Josephson array with an opposing second harmonic on the simple cubic lattice: moment bootstrap

On the infinite simple cubic lattice, each site has a phase θ and an integer charge n = −i∂/∂θ. A site has 6 neighbours. With θ_ij = θ_i − θ_j,
H = ½ Σ n_i² − 0.05 Σ_⟨ij⟩ cos θ_ij + 0.025 Σ_⟨ij⟩ cos 2θ_ij.
Bound the ground-state energy per site, e.

Bounds and proved ranges are rounded outwards (lower ends down, upper ends up). Gaps come from the rounded bounds.

A first lower bound is an uncertainty relation. Let C + iS = 0.05 Σ_j exp i(θ − θ_j) around a site, so that C² + S² ≤ 0.09. For A = n − i(0.8)S, A†A ≥ 0 reads n² ≥ 0.8C − 0.64S². Bounding each cos 2θ_ij by ±1, a site's energy is at least ½n² − ½C − 0.075 ≥ 0.32C² − 0.1C − 0.1038, so e ≥ −0.112.

Trial states give the upper bounds 0 from mean-field theory, which has n = 0; −0.00130 from a product of clusters of 4 sites.

The bootstrap works with the moments of a large periodic lattice's ground state, which stays a ground state when averaged over the space group, complex conjugation, the global phase and (θ, n) → (−θ, −n). Let 1 be a neighbour of site 0, with a prime for another such neighbour, and average over the choices. Products are Weyl-ordered. Then
e = ½⟨n²⟩ − 0.15⟨cos(θ₀ − θ₁)⟩ + 0.075⟨cos(2θ₀ − 2θ₁)⟩.
Minimizing this under constraints that the ground state obeys gives a lower bound. For any operators O, the matrix ⟨O†O′⟩ is positive (positivity), and ⟨[H, O]⟩ = 0 (stationarity). As no O can lower the energy, the matrix G(O, O′) = ½⟨O†[H, O′] + O′†[H, O]⟩ is positive too (stability). For example,
⟨[H, n₀ exp i(θ₀ − θ₁)]⟩ = −0.025 + 0.025⟨cos(θ₀ − θ₁)⟩ − (1/8)⟨cos(θ₁ − θ₁′)⟩ − ⟨n₀n₁ cos(θ₀ − θ₁)⟩ + ⟨n₀² cos(θ₀ − θ₁)⟩ + 0.025⟨cos(2θ₀ − 2θ₁)⟩ − 0.025⟨cos(3θ₀ − 3θ₁)⟩ + (1/8)⟨cos(θ₀ + θ₁ − 2θ₁′)⟩ + (1/8)⟨cos(2θ₀ − θ₁ − θ₁′)⟩ − (1/8)⟨cos(3θ₀ − θ₁ − 2θ₁′)⟩ = 0
G(n, n) = 0.15⟨cos(θ₀ − θ₁)⟩ − 0.3⟨cos(2θ₀ − 2θ₁)⟩
G(exp(iθ), exp(iθ)) = 1/2
G(n exp(iθ), n exp(iθ)) = 1/8 + (3/2)⟨n²⟩ + 0.15⟨cos(θ₀ − θ₁)⟩ − 0.3⟨cos(2θ₀ − 2θ₁)⟩
G(exp(iθ), n exp(iθ)) = 1/4 + ⟨n²⟩

The first rung is positivity for the operators 1, n₀, and n_j and exp ±iθ_0j for the 6 neighbours j of site 0. Later rungs add stationarity and stability, which grow with the moments in use, and these groups of operators (not counting any that the first rung has):
phases (50 operators): exp iθ, exp 2iθ within two steps
far (78 operators): n and exp iθ_ij on bonds with an end within one step
two-step (66 operators): exp iθ_ik for two-step paths ijk that contain site 0
doubles (102 operators): exp 2iθ_ij on bonds at site 0, and exp ±i(θ_ji + θ_jk) for paths ijk that contain site 0
kicks (38 operators): exp iθ_i times 1, n_i, n_j or exp iθ_ij on the same bonds
currents (24 operators): n_i exp ±iθ_ij there
Each dual certificate is checked in interval arithmetic. Its residual is controlled by a priori bounds from ⟨n²⟩ ≤ 0.46, which holds because e is at most the energy of n = 0.

Each row keeps the earlier constraints. Where there was a choice, the first column shows the gap that each candidate would leave, and the best was taken. Gaps to −0.00130 are relative to the best trial state's gain over the state n = 0, which is 0.00130.
gap if added | added | moments | largest matrix | e ≥ | gap | seconds (other candidates excluded)
– | first rung | 10 | 20 | −0.09008 | 6829% | 0.02
phases 6829%, far 6774%, two-step 6326%, doubles 1356%, kicks 742%, currents 805%, stationarity 6829%, stability 6829% | kicks | 29 | 38 | −0.01095 | 742% | 0.03
phases 666%, far 742%, two-step 719%, doubles 742%, currents 728%, stationarity 523%, stability 662% | stationarity | 29 | 38 | −0.00810 | 523% | 0.02
phases 481%, far 523%, two-step 456%, doubles 523%, currents 522%, stability 523% | two-step | 73 | 86 | −0.00723 | 456% | 0.1
phases 448%, far 453%, doubles 452%, currents 432%, stability 456% | currents | 81 | 110 | −0.00692 | 432% | 0.2
phases 415%, far 430%, doubles 365%, stability 403% | doubles | 237 | 212 | −0.00605 | 365% | 1
phases 365%, far 335%, stability 282% | stability | 538 | 212 | −0.00496 | 282% | 4
phases 282%, far 275% | far | 892 | 290 | −0.00488 | 275% | 15
– | phases | 949 | 290 | −0.00488 | 275% | 16
The last rung has 43 stationarity equations. Its gap is 395% without doubles, 381% without currents, 335% without stability, 315% without two-step, 293% without stationarity, 282% without far and still 275% without kicks or without phases.

Some optimal moments of the first and last rungs follow. They are uncertified, and quantities at an optimum use their unrounded values. Extremizing a moment on the last rung, with the energy held below the best trial state's, proves a range for it. A dash marks a first-rung moment that isn't in e, or a range that wasn't calculated.
moment | first rung | last rung | proved range
⟨n²⟩ | 0.017 | 0.015 | 0.005 to 0.044
⟨cos(θ₀ − θ₁)⟩ | 0.20 | 0.08 | 0.03 to 0.15
⟨n₀n₁⟩ | – | −0.002 | −0.012 to 0.006
⟨cos(2θ₀ − 2θ₁)⟩ | −0.923 | −0.013 | –
At the last optimum, G(exp(iθ), n exp(iθ))² ≤ G(exp(iθ), exp(iθ)) G(n exp(iθ), n exp(iθ)) reads 0.265² ≤ 0.500 × 0.162. In all, −0.00488 ≤ e ≤ −0.00130. Fitted to the last rung's moments, the operator A ≈ n₀ − 0.06i Σ_j sin θ_0j + 0.014i Σ_j sin 2θ_0j has ⟨A†A⟩ = 0.00021 before rounding, against 0.015 for its first term alone, so its square is a nearly tight constraint.

With kicks, stationarity, two-step, currents and doubles added, at other Josephson couplings:
factor | e ≥ | trial state's e | ⟨n²⟩
1/4 | −0.00035 | −0.00008 | 0.0004 to 0.0017
1/2 | −0.0015 | −0.0003 | 0.0015 to 0.0082
2 | −0.032 | −0.007 | 0.01 to 0.26
4 | −0.150 | −0.107 | 0.13 to 0.44